Two unequal rooms joined by two doors

The hard box 0 < x < 6, 0 < y < 5 has a thin hard wall at x = 4, open for 0 < y < 2 and 3 < y < 4. Bound the lowest levels of the continuum −∇².

Bounds, including those on the lowest level's shift, are rounded outwards (lower ones down, upper ones up). Gaps, percentages and the shift come from the printed numbers.

Without the wall, the first levels are 61π²/900 = 0.6689 and 34π²/225 = 1.491. With the doors shut, the first is 41π²/400 = 1.011634. At energy E, the mode sin qy with q = mπ/5 has κ = √(q² − E), and with unit value at the wall and zero at both ends, its slope drops there by D = κ(coth 4κ + coth 2κ).

Weinstein's method lowers the levels by relaxing ψ = 0 on the wall to the single condition ∫gψ dy = 0. Take g = 12 on (2, 2.25), 6 on (2.25, 2.75), 10 on (2.75, 3), 7 on (4, 4.25) and 1 on (4.25, 5), so that G = ∫g sin qy dy = [12 cos(2q) − 6 cos(9q/4) + 4 cos(11q/4) − 10 cos(3q) + 7 cos(4q) − 6 cos(17q/4) − cos(5q)]/q. At E = 0.948:

m | κ | D | G | G²/D ≤
1 | 0.743785i | −4.365 | 9.417 | −20.31
2 | 0.7944 | 1.661 | −1.655 | 1.65
3 | 1.614 | 3.233 | −4.858 | 7.30
4 | 2.317 | 4.634 | −2.311 | 1.16
5 | 2.987 | 5.974 | 5.948 | 5.93
6 | 3.642 | 7.284 | 0.222 | 0.01
7 | 4.289 | 8.578 | −2.649 | 0.82
8 | 4.9313 | 9.863 | 0.752 | 0.06
9 | 5.570 | 11.14 | −1.851 | 0.31
10 | 6.207 | 12.41 | 1.273 | 0.14

The later terms add at most 2.57, for a total of at most −0.36. A negative total means that the constraint removes the one level below E, so λ₁ ≥ 0.948. From above, let ψ solve −∇²ψ = Eψ in each room. Across the doors it is piecewise linear, with 0 at the ends and 5 at 1, 6 at 1.5 and 4 at 3.5. Its transform is F = [3 sin(q) + 14 sin(3q/2) − 12 sin(2q) − 8 sin(3q) + 16 sin(7q/2) − 8 sin(4q)]/q². At E = 0.966:

m | κ | D | F | F²D ≤
1 | 0.75579i | −6.307 | 5.8524 | −216.0
2 | 0.7830 | 1.640 | 3.931 | 25.4
3 | 1.6084 | 3.222 | 4.579 | 67.6
4 | 2.3131 | 4.627 | 1.812 | 15.2
5 | 2.984 | 5.968 | −3.040 | 55.2
6 | 3.6395 | 7.279 | −0.640 | 3.0
7 | 4.287 | 8.574 | 0.117 | 0.2
8 | 4.9295 | 9.859 | −0.396 | 1.6
9 | 5.569 | 11.14 | 1.446 | 23.3
11 | 6.841 | 13.68 | −0.968 | 12.9

The modes that the table skips have F = 0. The later terms add at most 6.9, for a total of at most −4.7. This has the sign of ∫|∇ψ|² − Eψ², so λ₁ ≤ 0.966. With several functions of each kind the sums become matrices, whose negative eigenvalues count the levels. The first row below starts afresh, with a constant g on each piece of wall and a single hat function in each door, and later rows subdivide these, most finely near the wall's tips. Levels that the first row already fixes to within 0.05% are left out.

functions g, ψ | λ₁ | λ₂ | λ₃ | λ₅ | λ₁'s gap/shift | time
2, 2 | 0.942 to 0.973 | 1.91 to 2.06 | 2.20 to 2.39 | 2.86 to 3.24 | 54% | 0.2 s
7, 6 | 0.9494 to 0.9590 | 1.979 to 2.010 | 2.259 to 2.312 | 3.083 to 3.171 | 17% | 0.2 s
14, 13 | 0.9526 to 0.9551 | 1.989 to 1.997 | 2.277 to 2.291 | 3.112 to 3.134 | 4.3% | 0.3 s
31, 30 | 0.95366 to 0.95387 | 1.991 to 1.993 | 2.283 to 2.285 | 3.121 to 3.124 | 0.36% | 0.6 s

The shift of λ₁ from the shut room is 0.05776 to 0.05798, and the table divides by the first. That is 17% of what removing the wall would give, with 60% of it open.